Handy–Bessis bounds for the well 0.1 exp(3x) + 5 exp(2x) − exp(x) + 0.5 exp(−x)

A particle on the whole line has H = ½p² + V, with V = 0.1 exp(3x) + 5 exp(2x) − exp(x) + 0.5 exp(−x) and ħ = m = 1. Bound the lowest level, E₀.

Bounds, including derived ones, are rounded outwards (lower ones down, upper ones up). Widths and widening factors come from the printed numbers.

In z = eˣ the potential is 0.1z³ + 5z² − z + 0.5z⁻¹, and a prime is d/dx = z d/dz. The lowest state has no node, so μₜ = ∫zᵗψ dx are the moments of a positive measure. For a test function h, (H − E)h = R with
  R = −0.5h″ + (0.1z³ + 5z² − z + 0.5z⁻¹ − E)h.
At E = E₀, ∫Rψ dx = 0. Taking h = zᵗ for any integer t gives
  0.1μₜ₊₃ + 5μₜ₊₂ − μₜ₊₁ − [0.5t² + E]μₜ + 0.5μₜ₋₁ = 0
With μ₀ = 1, in terms of E, μ₁, μ₋₁ and μ₂,
  μ₃ = 10E + 10μ₁ − 5μ₋₁ − 50μ₂
  μ₋₂ = 2 − 10μ₁ + μ₋₁ + 2Eμ₋₁ − 0.2μ₂
  μ₄ = −5 − 500E − 495μ₁ + 10Eμ₁ + 250μ₋₁ + 2510μ₂
  μ₋₃ = −2 + 4E − 40.2μ₁ − 20Eμ₁ + 6μ₋₁ + 10Eμ₋₁ + 4E²μ₋₁ − 0.8μ₂ − 0.4Eμ₂

Their Hankel matrix must be positive, also when weighted by z. Where that fails, some h has R > 0, which the integral above forbids at E₀. At E = 2.2,
  h = 400000z² − 1100000z + 990000 − 140000z⁻¹ + 8000z⁻² − 100z⁻³ + z⁻⁴
  h″ = 1600000z² − 1100000z − 140000z⁻¹ + 32000z⁻² − 900z⁻³ + 16z⁻⁴
  R = 40000z⁵ + 1890000z⁴ − 5801000z³ + 4356000z² + 1480800z − 2548010 + 864500.1z⁻¹ − 103495z⁻² + 4669z⁻³ − 60.2z⁻⁴ + 0.5z⁻⁵
R is positive for z > 0, with minimum 3800 at z ≈ 0.404. As h > 0 too, the local energy E + R/h exceeds E, and E₀ > 2.2 (Barta).
At E = 3.4,
  h = 2000000z³ − 10000000z² + 18500000z − 13470000 + 2590000z⁻¹ − 206000z⁻² + 8000z⁻³ − 140z⁻⁴ + z⁻⁵
  h″ = 18000000z³ − 40000000z² + 18500000z + 2590000z⁻¹ − 824000z⁻² + 72000z⁻³ − 2240z⁻⁴ + 25z⁻⁵
  R = 200000z⁶ + 9000000z⁵ − 50150000z⁴ + 85353000z³ − 30591000z² − 50750600z + 51428800 − 16590014z⁻¹ + 2398700.1z⁻² − 166055z⁻³ + 5595z⁻⁴ − 85.9z⁻⁵ + 0.5z⁻⁶
R is positive for z > 0, with minimum 22000 at z ≈ 0.173. Here h changes sign at z ≈ 0.114 and 1.34. Kept only where h < 0, so that hR < 0, the test function is a trial state of energy below E, so E₀ < 3.4.
The table has the best bounds found as more moments are used, each with an exactly checked h. Diagonalization guides the search for E. The interval's width is relative to the first excitation energy, E₁ − E₀ ≈ 2.18.

moments | matrix size | E₀ | width | seconds
z⁻² to z² | 3 | ≥ 1.1 | — | 0.02
z⁻³ to z³ | 4 | ≥ 1.7 | — | 0.03
z⁻⁴ to z⁴ | 5 | ≥ 1.7 | — | 0.04
z⁻⁵ to z⁵ | 6 | [2.34, 20.6] | 8.4 | 0.07
z⁻⁶ to z⁶ | 7 | [2.34, 3.21] | 0.40 | 0.04
z⁻⁷ to z⁷ | 8 | [2.54, 3.21] | 0.31 | 0.05
z⁻⁸ to z⁸ | 9 | [2.54, 2.95] | 0.19 | 0.06
z⁻¹⁰ to z¹⁰ | 11 | [2.63, 2.85] | 0.10 | 0.09
z⁻¹² to z¹² | 13 | [2.687, 2.78] | 0.043 | 0.2
z⁻¹⁴ to z¹⁴ | 15 | [2.710, 2.746] | 0.017 | 0.2
z⁻¹⁶ to z¹⁶ | 17 | [2.719, 2.733] | 0.0064 | 0.3

With moments from z⁻¹⁰ to z¹⁰: leaving out the matrix weighted by z widens the interval to [2.34, 9.9], by a factor of 34.

Let E* be the lowest level for V = 0.1 exp(3x) + 5 exp(2x) − 0.5 exp(x) + 0.5 exp(−x). With test functions h,
  R = −0.5h″ + (0.1z³ + 5z² − 0.5z + 0.5z⁻¹ − E)h
  0.1μₜ₊₃ + 5μₜ₊₂ − 0.5μₜ₊₁ − [0.5t² + E]μₜ + 0.5μₜ₋₁ = 0
  μ₃ = 10E + 5μ₁ − 5μ₋₁ − 50μ₂
  μ₋₂ = 1 − 10μ₁ + μ₋₁ + 2Eμ₋₁ − 0.2μ₂
  μ₄ = −5 − 500E − 245μ₁ + 10Eμ₁ + 250μ₋₁ + 2505μ₂
At E = 2.4,
  h = 500000z² − 1300000z + 1120000 − 150000z⁻¹ + 8000z⁻² − 100z⁻³ + z⁻⁴
  h″ = 2000000z² − 1300000z − 150000z⁻¹ + 32000z⁻² − 900z⁻³ + 16z⁻⁴
  R = 50000z⁵ + 2370000z⁴ − 6638000z³ + 4035000z² + 2710800z − 3223010 + 990500.1z⁻¹ − 110145z⁻² + 4689.5z⁻³ − 60.4z⁻⁴ + 0.5z⁻⁵
R is positive for z > 0, with minimum 1500 at z ≈ 0.388. Also h > 0, so E* > 2.4.
Moments from z⁻¹⁶ to z¹⁶ put E* in [2.913, 2.929], and E* − E₀ in [0.18, 0.21].